Bounds from the relative motion of a pair: 2 spin-polarized electrons in a 2D trap at coupling 10

In the 2D continuum and in oscillator units, 2 spin-polarized electrons have H = Σ (pᵢ² + rᵢ²)/2 + Σ 10/rᵢⱼ, with one pair. Bound the lowest energy E.

Final and intermediate bounds are rounded outwards (lower ones down, upper ones up), with their coefficients rounded in the safe direction. Gaps come from the printed bounds.

1. Hall and Post's identity. Σ pᵢ² = ((Σ pᵢ)² + Σ (pᵢ − pⱼ)²)/2, and the same holds for positions. So H is the centre of mass, at 1, plus h = −∇² + r²/4 + 10/r. The pair is odd in r.

2. The pair. If φu > 0 and Q = r(h − ε)(φu)/φ ≥ 0, then h ≥ ε at that angular momentum, by Barta's inequality. The polynomial u is the series solution of Q = 0, cut off and rounded down.
Odd pairs are lowest at ℓ = 1.
ε = 6.1, φ = r·exp(−0.12r²): Q = −ru″ − (3 − 0.48r²)u′ + (10 − 5.14r + 0.1924r³)u.
Then u = 1 + 3.3r gives Q ≥ 0.1 + 27.8r − 15.4r² + 0.192r³ + 0.634r⁴ ≥ r(r − 2.747)²(3.6751 + 0.634r), term by term.
ε = 6.36, φ = r·exp(−0.2r²): Q = −ru″ − (3 − 0.8r²)u′ + (10 − 4.76r + 0.09r³)u.
Then u = 1 + 3.3r + 3.5r² gives Q ≥ 0.1 + 0.24r + 21.9r² − 11.0r³ + 0.297r⁴ + 0.315r⁵ ≥ r²(r − 3.112)²(2.2575 + 0.315r), term by term.
ε = 6.48, φ = r·exp(−0.23r²): Q = −ru″ − (3 − 0.92r²)u′ + (10 − 4.64r + 0.0384r³)u.
Then u = 1 + 3.33r + 3.58r² + 1.56r³ gives Q ≥ 0.01 + 0.02r + 0.0124r² + 5.614r³ − 2.805r⁴ + 0.1374r⁵ + 0.05990r⁶ ≥ r³(r − 3.26)²(0.5279 + 0.05990r), term by term.
ε = 6.519, φ = r·exp(−0.245r²): Q = −ru″ − (3 − 0.98r²)u′ + (10 − 4.559r + 0.0099r³)u.
Then u = 1 + 3.333r + 3.596r² + 1.602r³ + 0.2784r⁴ gives Q ≥ 0.001 + 0.003r + 0.001193r² + 0.002296r³ + 0.22335r⁴ − 0.14230r⁵ + 0.015859r⁶ + 0.0027561r⁷ ≥ r⁴(r − 2.66)²(0.03052 + 0.0027561r), term by term.
The first polynomial gives E ≥ 1 + 6.1 = 7.1, and the last E ≥ 1 + 6.519 = 7.519.

3. A trial state. Fill the unit oscillator's orbitals, labelled by right and left circular quanta: (0,0) (1,0) for all spins parallel. The pair distribution follows from the form factors ⟨a|e^(ik·r)|b⟩, quoted without e^(−x/2), where x = k²/2. Each mode contributes the Laguerre polynomial Lₙ(y) on the diagonal, and the squared modulus (m!/n!)y^(n−m)[Lₘ^(n−m)(y)]² between m < n quanta, with y = x/2. The squared form factors between different orbitals are x/2 for (0,0)(1,0).
The diagonal form factors sum to 2 − x/2, whose square is 4 − 2x + x²/4.
Exchange removes the sum of all squared moduli, 2 + x²/4.
Halving the rest, Σ⟨e^(ik·rᵢⱼ)⟩ = (1 − x)e^(−x). By Fourier transformation, xʲe^(−x) adds to ⟨rˢ⟩ the Gaussian's value times (−s/2)(1 − s/2)…(j − 1 − s/2).
In Σ⟨1/rᵢⱼ⟩ the powers of x count as 1, 1/2 times √(π/2), which gives (1 − 1/2)·√(π/2) ≤ 0.62666.
No particle can lose a quantum, so the centre of mass is in its ground state, and the relative motion has the oscillator energy 1 + 1 = 2, half of it kinetic.

4. The upper bound. Stretching only the relative coordinates by t gives ⟨H⟩ ≤ 1 + 1/t² + t² + 6.2666/t. At t = 1.56, E ≤ 7.862.

Result: 7.519 ≤ E ≤ 7.862. Relative to the trial energy's rise above the free level, 7.862 − 3 = 4.862, the gaps are 15.7% (first polynomial) and 7.1% (last polynomial). The pair's numerical solution, which guided each ε, would raise 7.519 to 7.528 (uncertified).

Second case. 2 spin-polarized electrons have H = Σ (pᵢ² + rᵢ²)/2 + Σ 15/rᵢⱼ, with one pair.

1. Hall and Post's identity. Σ pᵢ² = ((Σ pᵢ)² + Σ (pᵢ − pⱼ)²)/2, and the same holds for positions. So H is the centre of mass, at 1, plus h = −∇² + r²/4 + 15/r. The pair is odd in r.

2. The pair.
Odd pairs are lowest at ℓ = 1.
ε = 7.8, φ = r·exp(−0.13r²): Q = −ru″ − (3 − 0.52r²)u′ + (15 − 6.76r + 0.1824r³)u.
Then u = 1 + 5r gives Q ≥ 68.24r − 31.2r² + 0.1824r³ + 0.912r⁴ ≥ r(r − 3.311)²(6.2216 + 0.912r), term by term.
ε = 8.04, φ = r·exp(−0.19r²): Q = −ru″ − (3 − 0.76r²)u′ + (15 − 6.52r + 0.1056r³)u.
Then u = 1 + 5r + 8.5r² + 6.5r³ gives Q ≥ 0.48r + 1.2r² + 55.1r³ − 27.1r⁴ + 0.897r⁵ + 0.686r⁶ ≥ r³(r − 3.22)²(5.314 + 0.686r), term by term.
ε = 8.15, φ = r·exp(−0.22r²): Q = −ru″ − (3 − 0.88r²)u′ + (15 − 6.39r + 0.0564r³)u.
Then u = 1 + 5r + 8.57r² + 6.73r³ + 2.55r⁴ gives Q ≥ 0.05r + 0.05r² + 0.1273r³ + 13.29r⁴ − 6.836r⁵ + 0.3795r⁶ + 0.1438r⁷ ≥ r⁴(r − 3.198)²(1.2992 + 0.1438r), term by term.
The first polynomial gives E ≥ 1 + 7.8 = 8.8, and the last E ≥ 1 + 8.15 = 9.15.

3. A trial state. As in the last case.

4. The upper bound. Stretching only the relative coordinates by t gives ⟨H⟩ ≤ 1 + 1/t² + t² + 9.3999/t. At t = 1.74, E ≤ 9.761.

Result: 9.15 ≤ E ≤ 9.761. Relative to the trial energy's rise above the free level, 9.761 − 3 = 6.761, the gaps are 14.2% (first polynomial) and 9.0% (last polynomial). The pair's numerical solution would raise 9.15 to 9.210 (uncertified).

Third case. 2 spin-polarized electrons have H = Σ (pᵢ² + rᵢ²)/2 + Σ 20/rᵢⱼ, with one pair.

1. Hall and Post's identity. Σ pᵢ² = ((Σ pᵢ)² + Σ (pᵢ − pⱼ)²)/2, and the same holds for positions. So H is the centre of mass, at 1, plus h = −∇² + r²/4 + 20/r. The pair is odd in r.

2. The pair.
Odd pairs are lowest at ℓ = 1.
ε = 9.2, φ = r·exp(−0.11r²): Q = −ru″ − (3 − 0.44r²)u′ + (20 − 8.32r + 0.2016r³)u.
Then u = 1 + 6.6r gives Q ≥ 0.2 + 123r − 52.1r² + 0.201r³ + 1.33r⁴ ≥ r(r − 3.564)²(9.6812 + 1.33r), term by term.
ε = 9.44, φ = r·exp(−0.17r²): Q = −ru″ − (3 − 0.68r²)u′ + (20 − 8.08r + 0.1344r³)u.
Then u = 1 + 6.6r + 15r² + 16r³ gives Q ≥ 0.2 + 3.92r + 11.1r² + 219r³ − 95.8r⁴ + 2.01r⁵ + 2.15r⁶ ≥ r³(r − 3.555)²(17.296 + 2.15r), term by term.
ε = 9.60, φ = r·exp(−0.2r²): Q = −ru″ − (3 − 0.8r²)u′ + (20 − 8r + 0.09r³)u.
Then u = 1 + 6.66r + 15.6r² + 17.6r³ + 10.5r⁴ gives Q ≥ 0.02 + 0.4r + 0.048r² + 0.25r³ + 112.0r⁴ − 49.00r⁵ + 1.584r⁶ + 0.945r⁷ ≥ r⁴(r − 3.637)²(8.4579 + 0.945r), term by term.
ε = 9.706, φ = r·exp(−0.24r²): Q = −ru″ − (3 − 0.96r²)u′ + (20 − 7.786r + 0.0196r³)u.
Then u = 1 + 6.66r + 15.6r² + 17.7r³ + 10.9r⁴ + 3.75r⁵ + 0.672r⁶ gives Q ≥ 0.02 + 0.614r + 1.038r² + 0.91r³ + 0.04433r⁴ + 0.03836r⁵ + 2.589r⁶ − 1.148r⁷ + 0.0735r⁸ + 0.01317r⁹ ≥ r⁶(r − 3.843)²(0.17472 + 0.01317r), term by term.
The first polynomial gives E ≥ 1 + 9.2 = 10.2, and the last E ≥ 1 + 9.706 = 10.706.

3. A trial state. As in the last case.

4. The upper bound. Stretching only the relative coordinates by t gives ⟨H⟩ ≤ 1 + 1/t² + t² + 12.534/t. At t = 1.9, E ≤ 11.484.

Result: 10.706 ≤ E ≤ 11.484. Relative to the trial energy's rise above the free level, 11.484 − 3 = 8.484, the gaps are 15.1% (first polynomial) and 9.2% (last polynomial). The pair's numerical solution would raise 10.706 to 10.722 (uncertified).